Six s and d bosons between the U(5) and O(6) limits: the lowest L = 0 level

In the interacting boson model of a nucleus, six bosons occupy one s and five d states. With n_d the number of d bosons, d̃_m = (−1)^m d_(−m) and T_k = [d† × d̃] coupled to rank k,
H = 30 n_d − Q·Q, Q = d†s + s†d̃,
in units of the quadrupole strength. Bound E, the lowest energy with angular momentum L = 0.

After allowing for any numerical error, bounds are rounded outwards (lower ones down, upper ones up), and gaps come from the printed numbers. In the pair matrices, diagonal elements are rounded down, and the others away from zero.

Q is a generator of O(6), and Q·Q = σ(σ + 4) − τ(τ + 3) in the labels of O(6) and O(5). So at L = 0, H = f − σ(σ + 4), with f = 30 n_d + τ(τ + 3), and E is at least the sum of the parts' minima. This L allows τ = 0, 3, 6 with n_d = τ, τ + 2, …, and f is least at n_d = 0, τ = 0. With σ ≤ 6, E ≥ 0 − 60 ≥ −60.00. The two parts both conserve τ, and together are tridiagonal in n_d, since σ(σ + 4) = 6·10 − P†P with P = d̃·d̃ − s². At τ = 0 the diagonal is (−30, 22, 90, 174) and the off-diagonal −(√300, √336, √108), with no eigenvalue below −35.48. Next, τ = 3 has none below 52.30 and τ = 6 none below 174.00. So E ≥ −35.48, which is sharp up to rounding, as these matrices are all of H.

H is also a sum over 15 pairs, once one-body terms are shared among 5 partners. On the pair states (s², d²) of spin 0, (sd, d²) of spin 2 and d² of spin 4, the pair Hamiltonian, rounded so that its lowest eigenvalues can only fall, is [−2, −4.4722; −4.4722, 11.6], [2.8, 0; 0, 11.6] and 11.6, with lowest eigenvalues ≥ −3.3389, 2.8 and 11.6. So E ≥ 15·(−3.3389) ≥ −50.09. Fixing ⟨L·L⟩ = 0 gives −40.89. That optimum is no state, since its unrounded moments give ⟨T₃·T₃⟩ ≈ −0.58.

Squares of one-body operators can't be negative, so they can be subtracted from H first, as can any multiple of L·L, which vanishes in this sector. The best choice, rounded, is O₁†·O₁ + 7.369 T₃·T₃ + 0.7369 L·L, with O₁ = −0.235 d†s + 1.326 s†d̃. The pair matrices become [−2.1105, −3.0786; −3.0786, 34.4774], [−2.368, 0; 0, −2.3676] and −2.3676, with lowest eigenvalues ≥ −2.3678, −2.368 and −2.3676. So E ≥ 15·(−2.368) ≥ −35.52. Unrounded, the bound is −35.52. Reoptimized, it falls to −37.66 without the squares of rank 2 and −35.58 without T₃·T₃, while any other one kind can be left out to these digits.

The lowest L = 0 states of the three symmetry limits, and diagonalization (48 states), give upper bounds. The relaxations' moments are uncertified.
source | bound on E | ⟨n_d⟩ | ⟨n_d²⟩ | ⟨Q·Q⟩
U(5) vibrator | ≤ −29.99 | 0 | 0 | 30.00
O(6) γ-soft rotor | ≤ 4.29 | 2.14 | 6.43 | 60.00
SU(3) rotor | ≤ 60.38 | 3.64 | 14.81 | 48.72
diagonalization | ≤ −35.47 | 0.19 | 0.39 | 41.15
with squares (30 ms) | ≥ −35.52 | 0.19 | 0.41 | 41.29
pairs and L·L (20 ms) | ≥ −40.89 | 0.29 | 1.74 | 49.57
So −35.48 ≤ E ≤ −35.47, with the lower bound from the tridiagonal matrices. Relative to the quadrupole energy 41.15, the gaps are 60% for the separate Casimirs, 13% for pairs with ⟨L·L⟩ fixed and 0.12% with squares.

Two lower bounds and the upper bound, for even L up to 8:
L | tridiagonal | with squares | E ≤
0 | −35.48 | −35.52 | −35.47
2 | −10.46 | −28.20 | −10.45
4 | 18.93 | −10.96 | 18.94
6 | 52.30 | 17.30 | 52.31
8 | 89.38 | 58.29 | 89.39
E(2) − E(0) lies between 25.01 and 25.03, and the ratio [E(4) − E(0)]/[E(2) − E(0)] between 2.17 and 2.18, which excludes a harmonic vibrator's 2 and a rigid rotor's 10/3.